Stretching zero-point energy of HMgI

Consider the 2 bonds of HMgI, leaving out all other motion: 1 is Mg–I (2.559 Å, a = 1.17 Å⁻¹); 2 is Mg–H (1.683 Å, a = 1.21 Å⁻¹). With Δrᵢ a bond's extension and aᵢ its Morse parameter, let xᵢ = aᵢΔrᵢ ∈ ℝ, pᵢ = −i∂/∂xᵢ and yᵢ = 1 − exp(−xᵢ). Wilson's kinetic matrix and B3LYP/def2-TZVPP force constants, rounded and without couplings under 0.4%, give symmetric matrices g and f. In cm⁻¹, H = p·gp + y·fy, with

p·gp = 1.14p₁² + 25.5p₂² − 2p₁p₂,
y·fy = 23900y₁² + 27300y₂² + 1100y₁y₂.

Bound its lowest eigenvalue E. All claims are about this model, not about experiment.

Bounds, including any figure marked "at least" or "at most", are rounded outwards (lower ones down, upper ones up); within lower bounds, ε and d·η/2 are rounded up, and the bonds' energies down, while the full N is shrunk slightly. The percentages below come from the printed numbers.

Uncoupled, each bond would be a Morse oscillator with energy √(gᵢᵢfᵢᵢ) − gᵢᵢ/4, in all 164.779 + 827.981 = 992.760. Since |2gᵢⱼpᵢpⱼ| ≤ ε(gᵢᵢpᵢ² + gⱼⱼpⱼ²) for ε = |gᵢⱼ|/√(gᵢᵢgⱼⱼ), and likewise for f, paying for the cross terms leaves the shares (0.814, 0.814) of the gᵢᵢ and (0.978, 0.978) of the fᵢᵢ. So E ≥ 147.04 + 739.25 = 886.29, and with one quantum in bond 1 the next level is at least 1178.99.

Completing a square with any vector field F(x) gives p·gp ≥ div F − F·g⁻¹F. Take F = N(y − η) for a matrix N with diagonal d, so that div F = Σdᵢ(1 − yᵢ), and put η = f⁻¹d/2. What remains is a quadratic form, and

E ≥ tr N − d·η/2 whenever f − Nᵀg⁻¹N ⪰ 0.

For N = diag(133.9, 798.6) that matrix has the pivots 7610, 3.06, and E ≥ 932.5 − 5.99. The choice N = √(gf) makes the matrix vanish. Its trace is half the sum of the harmonic frequencies 324.4, 1668.5, which before their rounding is at least 996.4426. It has d = (162.58, 833.87) and η = (0.00305, 0.0152), whose unrounded values give d·η/2 ≤ 6.5900. A rounded version that passes the test exactly is N = [162.57, −26.77; −9.91, 833.86], which gives 989.840.

From above, take the product of exp(−bᵢ(1 − mᵢ)xᵢ + bᵢyᵢ), with b = (144.8, 32.72) and means ⟨y⟩ = m = (0.0031, 0.0152). Its energy is 493.12 (kinetic) + 493.11 (variances) + 6.59 (m·fm). Ritz's method multiplies it by polynomials in y. Each distance below is to the best opposite bound, 989.85751 or 989.85767, relative to the anharmonic correction 6.5900.

method | bound | distance | time
N diagonal | ≥ 926.51 | 961% | 20 ms
N full (4 entries) | ≥ 989.8526 | 0.077% | 2 ms
degree 0 (1 function) | ≤ 992.9 | 46% | 10 ms
degree 2 (6 functions) | ≤ 989.902 | 0.68% | 20 ms
degree 4 (15 functions) | ≤ 989.85818 | 0.010% | 10 ms
degree 6 (28 functions) | ≤ 989.85767 | 0.0024% | 10 ms

Temple's inequality, with the variance 0.02965 at degree 6 and the next level's bound 1178.99, gives E ≥ 989.85751. That beats the full N. So 989.85751 ≤ E ≤ 989.85767 for HMgI, and the uncoupled value is too high by at least 2.9.

Relative to the diagonal, bonds 1 and 2 are coupled by −0.185 in g and 0.022 in f, and their y's have correlation −0.078 in the Ritz state. Ignoring it costs at most 64 from below (N diagonal) and at most 3.1 from above (a product).

For other masses, recalculate the full N, and the Ritz value at degree 6 with b and m adapted to the new g. A deuteron on bond 2 makes g₂₂ = 13.26 and 758.0700 ≤ E ≤ 758.0786.

Gaps and ratios use the printed bounds unless stated. Intermediate decimals and uncertified values are each rounded from full precision. The final lower bound is from Temple's inequality. The rounded N that is printed proves less.